Counting the bound states of a sum of exponentials

A particle in three dimensions has H = −∇² + V with V = −4e^(−r) + 2e^(−3r) (ħ²/2m = 1). How many levels E₀ < E₁ < … lie below the continuum among s states? Also enclose the highest of them.

Bounds are rounded outwards (lower ones down, upper ones up). Gaps and percentages come from the rounded numbers as printed.

All levels below are those among s states. On u = rψ, with u(0) = 0, H acts as −u″ + Vu. Put z = 1 − e^(−r) ∈ (0, 1), so that z′ = 1 − z and V = −2 − 2z + 6z² − 2z³. The continuum starts at 0, which is also the min–max value of any level that doesn't exist.

The Hulthén potential V₀ = −4/z has levels eₙ = −(4 + (n + 1)²)²/(2n + 2)² while (n + 1)² < 4, and a continuum from −4. Since
  z(V − V₀ − 4) = 4 − 6z − 2z² + 6z³ − 2z⁴ = (1 − z)²[2z(1 − z) + 4] ≥ 0
min–max gives E₁ ≥ −4 + 4 = 0. So there is at most one level among s states.

Take u = (1 + 2z)φ with φ = z e^(−r/2), so that u′/φ = 1/z + 5/2 − 5z. Averaging over the normalized φ², ⟨zⁿ⁺¹⟩/⟨zⁿ⟩ = (n + 3)/(n + 4), so ⟨1/z²⟩ = 3, ⟨1/z⟩ = 3/2, ⟨z⟩ = 3/4, ⟨z²⟩ = 3/5, ⟨z³⟩ = 1/2, ⟨z⁴⟩ = 3/7 and ⟨z⁵⟩ = 3/8. Then
  norm = ⟨1 + 4z + 4z²⟩ = 1 + 3 + 12/5 = 32/5
  kinetic = ⟨1/z² + 5/z − 15/4 − 25z + 25z²⟩ = 3 + 15/2 − 15/4 − 75/4 + 15 = 3
  potential = ⟨−2 − 10z − 10z² + 14z³ + 16z⁴ − 8z⁵⟩ = −2 − 15/2 − 6 + 7 + 48/7 − 3 = −65/14
and E₀ ≤ (3 − 65/14)/(32/5) = −115/448 < −0.2566. That is below 0, so the count among s states is exactly one.

For real W(r), integrating ‖u′ + Wu‖² by parts gives H = A†A + U, with A = d/dr + W and U = V + W′ − W² (it is enough to treat u that vanish near r = 0). As A†A ≥ 0, E₀ ≥ inf U, and a number lies under U if the difference can be written with no negative term. With W = a/z + bz, U = −(a² + a)/z² + a/z − 2ab + b − 2 − (b + 2)z + (6 − b²)z² − 2z³, and inf U is largest near a = −0.795 and b = 1.36. For W = 4z/3 − 23/(30z),
  W′ = 23/(30z²) − 23/(30z) + 4/3 − 4z/3 and W² = 529/(900z²) − 92/45 + 16z²/9
  U = 161/(900z²) − 23/(30z) + 62/45 − 10z/3 + 38z²/9 − 2z³
  z²(U + 289/900) = 161/900 − 23z/30 + 1529z²/900 − 10z³/3 + 38z⁴/9 − 2z⁵ = (1 − z)[2z²(z − 5/9)² + (40/81)(z − 3/5)² + 1/900 + 13z/2700] ≥ 0
so E₀ ≥ −289/900 > −0.3212.

So −0.3212 ≤ E₀ ≤ −0.2566, a gap of 25% of its binding energy. Numerically (uncertified) E₀ ≈ −0.25872. On the same scale the lower bound misses it by 24%, and the upper by 0.82%.